Five electrons on a sphere

Five electrons move on a continuous sphere of radius R = 0.5 bohr. In units of R and ħ²/mR², and with angular momenta l, H = Σ½lᵢ² + ΣV over ten pairs, with V = 0.5/r along the chord r. E is the lowest level of symmetry ⁴Dᵉ.

Bounds are rounded outwards (lower ones down, upper ones up). Gaps come from the printed numbers.

Shells l = 0, 1, 2, 3, … have energies 0, 1, 3, 6, … This symmetry first occurs in the configuration s²p²d, and has 1, 1, 7, 2, 3, 8, 11, … multiplets at kinetic energies 5, 7, 8, 9, 10, 11, 12, … So r ≤ 2 gives E ≥ 5 + 10 × 0.25 = 7.5.

In Legendre polynomials 1/r = ΣPₖ and r = 4/3 − (4/5)P₁ − (4/21)P₂ − (4/45)P₃ − … By exchange symmetry and angular momentum J, that state and the first of some other symmetries have these numbers of pairs.
pair | J | ⟨1/r⟩ = ⟨P₀⟩ + ⟨P₁⟩ + … | ⟨r⟩ | ⁴Dᵉ | ⁴Fᵉ | ²Gᵉ | ²Dᵉ
s², symmetric | 0 | 1 | 4/3 | 1 | 1 | 1 | 0
sp, antisymmetric | 1 | 1 − 1/3 = 2/3 | 8/5 | 3 | 3 | 3 | 3
sp, symmetric | 1 | 1 + 1/3 = 4/3 | 16/15 | 1 | 1 | 1 | 1
sd, antisymmetric | 2 | 1 + 0 − 1/5 = 4/5 | 48/35 | 3/2 | 3/2 | 3/2 | 0
sd, symmetric | 2 | 1 + 0 + 1/5 = 6/5 | 136/105 | 1/2 | 1/2 | 1/2 | 0
p², antisymmetric | 1 | 1 + 0 − 1/5 = 4/5 | 48/35 | 1 | 1 | 0 | 3
p², symmetric | 0 | 1 + 0 + 2/5 = 7/5 | 44/35 | 0 | 0 | 0 | 1/3
p², symmetric | 2 | 1 + 0 + 1/25 = 26/25 | 232/175 | 0 | 0 | 1 | 8/3
pd, antisymmetric | 1 | 1 − 1/15 + 1/5 − 9/35 = 92/105 | 48/35 | 9/10 | 0 | 0 | 0
pd, antisymmetric | 2 | 1 + 1/5 − 1/5 − 3/35 = 32/35 | 128/105 | 1/6 | 2/3 | 0 | 0
pd, antisymmetric | 3 | 1 − 2/5 + 2/35 − 3/245 = 158/245 | 1208/735 | 14/15 | 4/3 | 3/2 | 0
pd, symmetric | 3 | 1 + 2/5 + 2/35 + 3/245 = 72/49 | 736/735 | 0 | 0 | 1/2 | 0
For ⁴Dᵉ, first order is 5 + 0.5 × (1.0000 + 2.0000 + 1.3333 + 1.2000 + 0.6000 + 0.8000 + 0.7886 + 0.1524 + 0.6019), so E ≤ 9.239. Bazley's V ≥ Π(ΠV⁻¹Π)⁻¹Π, with Π projecting on this configuration, puts 1/⟨r⟩ for ⟨1/r⟩, giving 5 + 0.5 × (0.7500 + 1.8750 + 0.9375 + 1.0938 + 0.3860 + 0.7292 + 0.6563 + 0.1367 + 0.5679) ≈ 8.566, but the untouched levels start at 7, so only that much is proved.

Projecting V + c on all products under a kinetic cut leaves the others above cut − 10c. For example 1/(V + 1.2) ≈ 0.613 − 0.125P₁ − 0.0835P₂ − 0.0599P₃ − … Against Rayleigh–Ritz there, relative to the Coulomb shift 4.14:
cut | multiplets | c | lower | upper | gap | time
8 | 2 | 0 | 8.000 | 9.225 | 30% | 40 ms
11 | 14 | 0.1 | 8.922 | 9.164 | 5.8% | 0.14 s
13 | 33 | 0.3 | 8.965 | 9.158 | 4.7% | 0.26 s
17 | 102 | 0.7 | 9.026 | 9.145 | 2.9% | 0.70 s
22 | 271 | 1.2 | 9.057 | 9.139 | 2.0% | 2.7 s
At the last cut c = 0 would give 9.017. Altogether 9.057 ≤ E ≤ 9.139. In the trial state's main configurations, the projected (and trial) state has weight 0.983 (0.975) in s²p²d, 0.009 (0.013) in sp²d², 0.004 (0.006) in p⁴d and 0.002 (0.002) in sp³f, and its pairs average P₁ ≈ −0.127 (−0.129), P₂ ≈ −0.030 (−0.033) and P₃ ≈ −0.028 (−0.029).

The same method encloses those other symmetries' lowest levels.
symmetry | first in | first order | lowest level | against E
⁴Fᵉ | s²p²d | 5 + 0.5 × (1.0000 + 2.0000 + 1.3333 + 1.2000 + 0.6000 + 0.8000 + 0.6095 + 0.8599) ≈ 9.201 | [9.01, 9.12] | order undecided
²Gᵉ | s²p²d | 5 + 0.5 × (1.0000 + 2.0000 + 1.3333 + 1.2000 + 0.6000 + 1.0400 + 0.9673 + 0.7347) ≈ 9.438 | [9.16, 9.32] | 0.021 to 0.263 above
²Dᵉ | sp⁴ | 4 + 0.5 × (2.0000 + 1.3333 + 2.4000 + 0.4667 + 2.7733) ≈ 8.487 | [8.17, 8.32] | 0.737 to 0.969 below